Ising three-leg ladder, with J₁, J₂, J₃, J₄, J₅ and h

Each cell of an infinite three-leg ladder has spins a, b and c, each ±1. A prime marks a spin of the previous cell. The energy is the sum over cells of w = J₁(ab + bc) + J₂(aa′ + cc′) + J₃bb′ + J₄(ba′ + cb′) + J₅(ac′ + ca′) − h(a + b + c). Bound the least energy per cell, E₀, over all sequences, for (J₁, J₂, J₃, J₄, J₅, h) = (1, 1, 1, −1, −1, 2), (4, 6, 4, 5, 1, 16) and (1, 2, 1, −2, 2, 4).

A sequence is a walk v → v′ on 8 states, the last cell, and w(x) is the cost of appending x. For any function u, u(v′) − u(v) telescopes, so E₀ ≥ min [w + u(v′) − u(v)] over all steps. Any cycle's mean cost is an upper bound, and the best u reaches the minimum mean cycle.

For (1, 1, 1, −1, −1, 2), no step is cheaper than appending −++ to ++−, so E₀ ≥ −2 + 1 − 2 − 2 − 2 = −7. Let fₖ(v) = min [w + fₖ₋₁(v′)], with f₀ = 0, be the least cost of k steps from v.

v | w(+++) | w(++−) | w(+−+) | w(+−−) | w(−++) | w(−+−) | w(−−+) | w(−−−) | f₁ | f₂ | f₃ | f₄
+++ | −5 | −1 | −5 | 3 | −3 | 1 | 1 | 9 | −5 | −10 | −17 | −24
++− | −5 | 3 | −5 | 7 | −7 | 1 | −3 | 9 | −7 | −14 | −19 | −26
+−+ | −5 | −5 | −1 | 3 | −3 | −3 | 5 | 9 | −5 | −12 | −19 | −24
+−− | −5 | −1 | −1 | 7 | −7 | −3 | 1 | 9 | −7 | −14 | −19 | −26
−++ | −3 | −3 | −7 | −3 | 3 | 3 | 3 | 7 | −7 | −12 | −19 | −26
−+− | −3 | 1 | −7 | 1 | −1 | 3 | −1 | 7 | −7 | −12 | −19 | −26
−−+ | −3 | −7 | −3 | −3 | 3 | −1 | 7 | 7 | −7 | −14 | −21 | −26
−−− | −3 | −3 | −3 | 1 | −1 | −1 | 3 | 7 | −3 | −10 | −17 | −22

Cutting the walk into free pieces of k steps gives E₀ ≥ min fₖ/k = −7, −7, −7, −13/2. Karp's algorithm finds the cycle (++− −++ +−+), which gives E₀ ≤ −19/3, leaving gaps of 5.0%, 5.0%, 5.0%, 1.3%. Gaps are relative to the full range of the energy per cell, from the minimum to the maximum mean cycle, 40/3. Take u = min [fₖ + (19/3)k] over k = 0 to 4. Then no excess Δ = w + u(v′) − u(v) + 19/3 is negative:

v | u | Δ(+++) | Δ(++−) | Δ(+−+) | Δ(+−−) | Δ(−++) | Δ(−+−) | Δ(−−+) | Δ(−−−)
+++ | 0 | 4/3 | 4 | 4/3 | 8 | 8/3 | 20/3 | 16/3 | 46/3
++− | −4/3 | 8/3 | 28/3 | 8/3 | 40/3 | 0 | 8 | 8/3 | 50/3
+−+ | 0 | 4/3 | 0 | 16/3 | 8 | 8/3 | 8/3 | 28/3 | 46/3
+−− | −4/3 | 8/3 | 16/3 | 20/3 | 40/3 | 0 | 4 | 20/3 | 50/3
−++ | −2/3 | 4 | 8/3 | 0 | 8/3 | 28/3 | 28/3 | 8 | 14
−+− | −2/3 | 4 | 20/3 | 0 | 20/3 | 16/3 | 28/3 | 4 | 14
−−+ | −2 | 16/3 | 0 | 16/3 | 4 | 32/3 | 20/3 | 40/3 | 46/3
−−− | 0 | 10/3 | 2 | 10/3 | 6 | 14/3 | 14/3 | 22/3 | 40/3

Δ vanishes along +−+ → ++− → −++ → +−+, which repeats (++− −++ +−+), so E₀ = (6J₄ + 2J₅ − 2J₁ − 2J₂ − J₃ − 3h)/3 = −19/3. No other cycle ties. A cheapest fault, …(++− −++ +−+) +++ +−+ (++− −++ +−+)…, pays 4/3 on +−+ → +++ and 4/3 on +++ → +−+, or 8/3 in all. Now vary h ≥ 0 alone. As E₀ is concave, certificates at the crossings and limits (not shown) prove the whole table.

a ground state | E₀ | range
(++− −−+) | −5 | 0 ≤ h ≤ 2/3
(++− −++ +−+) | (−13 − 3h)/3 | 2/3 ≤ h ≤ 8/3
(+++) | 1 − 3h | h ≥ 8/3

For (4, 6, 4, 5, 1, 16), no step is cheaper than appending +++ to −−−, so E₀ ≥ 8 − 12 − 4 − 10 − 2 − 48 = −68.

v | w(+++) | w(++−) | w(+−+) | w(+−−) | w(−++) | w(−+−) | w(−−+) | w(−−−) | f₁ | f₂ | f₃ | f₄
+++ | −12 | −12 | −14 | 2 | −2 | −2 | 12 | 28 | −14 | −52 | −70 | −104
++− | −26 | −2 | −28 | 12 | −12 | 12 | 2 | 42 | −28 | −58 | −84 | −110
+−+ | −30 | −10 | −16 | 20 | −20 | 0 | 10 | 46 | −30 | −56 | −82 | −110
+−− | −44 | 0 | −30 | 30 | −30 | 14 | 0 | 60 | −44 | −66 | −96 | −120
−++ | −36 | −32 | −18 | 2 | −2 | 2 | 32 | 52 | −36 | −60 | −90 | −116
−+− | −50 | −22 | −32 | 12 | −12 | 16 | 22 | 66 | −50 | −64 | −102 | −120
−−+ | −54 | −30 | −20 | 20 | −20 | 4 | 30 | 70 | −54 | −68 | −106 | −124
−−− | −68 | −20 | −34 | 30 | −30 | 18 | 20 | 84 | −68 | −82 | −120 | −138

So E₀ ≥ min fₖ/k = −68, −41, −40, −69/2. Karp's algorithm finds the cycle (++− +−+ −++), which gives E₀ ≤ −80/3, leaving gaps of 37%, 13%, 12%, 7.1%. Gaps are relative to the full range, 332/3. Take u = min [fₖ + (80/3)k] over k = 0 to 4. Then no excess Δ = w + u(v′) − u(v) + 80/3 is negative:

v | u | Δ(+++) | Δ(++−) | Δ(+−+) | Δ(+−−) | Δ(−++) | Δ(−+−) | Δ(−−+) | Δ(−−−)
+++ | 0 | 44/3 | 10 | 28/3 | 34/3 | 44/3 | 4/3 | 34/3 | 40/3
++− | −14/3 | 16/3 | 74/3 | 0 | 26 | 28/3 | 20 | 6 | 32
+−+ | −10/3 | 0 | 46/3 | 32/3 | 98/3 | 0 | 20/3 | 38/3 | 104/3
+−− | −52/3 | 0 | 118/3 | 32/3 | 170/3 | 4 | 104/3 | 50/3 | 188/3
−++ | −10 | 2/3 | 0 | 46/3 | 64/3 | 74/3 | 46/3 | 124/3 | 142/3
−+− | −70/3 | 0 | 70/3 | 44/3 | 134/3 | 28 | 128/3 | 134/3 | 224/3
−−+ | −82/3 | 0 | 58/3 | 92/3 | 170/3 | 24 | 104/3 | 170/3 | 248/3
−−− | −124/3 | 0 | 130/3 | 92/3 | 242/3 | 28 | 188/3 | 182/3 | 332/3

Δ vanishes along −++ → ++− → +−+ → −++, which repeats (++− +−+ −++), so E₀ = (2J₅ − 2J₁ − 2J₂ − J₃ − 2J₄ − 3h)/3 = −80/3. No other cycle ties. A cheapest fault, …(++− +−+ −++) ++− −++ (++− +−+ −++)…, pays 28/3 on ++− → −++. Now vary h ≥ 0 alone.

a ground state | E₀ | range
(+++ −−−) | −20 | 0 ≤ h ≤ 28/3
(++− +−+ −++) | (−32 − 3h)/3 | 28/3 ≤ h ≤ 62/3
(+++ +−+) | 10 − 2h | 62/3 ≤ h ≤ 26
(+++) | 36 − 3h | h ≥ 26

For (1, 2, 1, −2, 2, 4), no step is cheaper than appending +−+ to −+−, so E₀ ≥ −2 − 4 − 1 − 4 − 4 − 4 = −19.

v | w(+++) | w(++−) | w(+−+) | w(+−−) | w(−++) | w(−+−) | w(−−+) | w(−−−) | f₁ | f₂ | f₃ | f₄
+++ | −5 | −3 | 1 | 7 | −7 | −5 | 3 | 9 | −7 | −24 | −35 | −54
++− | −13 | −3 | −7 | 7 | −7 | 3 | 3 | 17 | −13 | −20 | −37 | −48
+−+ | −3 | −9 | 7 | 5 | −5 | −11 | 9 | 7 | −11 | −30 | −41 | −60
+−− | −11 | −9 | −1 | 5 | −5 | −3 | 9 | 15 | −11 | −22 | −35 | −52
−++ | −9 | 1 | −11 | 3 | −3 | 7 | −1 | 13 | −11 | −22 | −41 | −52
−+− | −17 | 1 | −19 | 3 | −3 | 15 | −1 | 21 | −19 | −30 | −49 | −60
−−+ | −7 | −5 | −5 | 1 | −1 | 1 | 5 | 11 | −7 | −18 | −35 | −48
−−− | −15 | −5 | −13 | 1 | −1 | 9 | 5 | 19 | −15 | −24 | −43 | −54

So E₀ ≥ min fₖ/k = −19, −15, −49/3, −15. Karp's algorithm finds the cycle (+−+ −+−), which gives E₀ ≤ −15, leaving gaps of 12%, 0, 3.9%, 0. Gaps are relative to the full range, 34. Take u = min [fₖ + 15k] over k = 0 to 4. Then no excess Δ = w + u(v′) − u(v) + 15 is negative:

v | u | Δ(+++) | Δ(++−) | Δ(+−+) | Δ(+−−) | Δ(−++) | Δ(−+−) | Δ(−−+) | Δ(−−−)
+++ | 0 | 10 | 12 | 16 | 22 | 8 | 6 | 18 | 24
++− | 0 | 2 | 12 | 8 | 22 | 8 | 14 | 18 | 32
+−+ | 0 | 12 | 6 | 22 | 20 | 10 | 0 | 24 | 22
+−− | 0 | 4 | 6 | 14 | 20 | 10 | 8 | 24 | 30
−++ | 0 | 6 | 16 | 4 | 18 | 12 | 18 | 14 | 28
−+− | −4 | 2 | 20 | 0 | 22 | 16 | 30 | 18 | 40
−−+ | 0 | 8 | 10 | 10 | 16 | 14 | 12 | 20 | 26
−−− | 0 | 0 | 10 | 2 | 16 | 14 | 20 | 20 | 34

Δ vanishes along −+− → +−+ → −+−, which repeats (+−+ −+−), so E₀ = 2J₄ − 2J₁ − 2J₂ − J₃ − 2J₅ = −15. No other cycle ties. A cheapest fault, …(+−+ −+−) +++ −+− (+−+ −+−)…, pays 2 on −+− → +++ and 6 on +++ → −+−, or 8 in all. Now vary J₄ alone.

a ground state | E₀ | range
(+−+ −+−) | 2J₄ − 11 | J₄ ≤ 0
(+++ −+−) | −11 | 0 ≤ J₄ ≤ 2
(+++ −−−) | −7 − 2J₄ | J₄ ≥ 2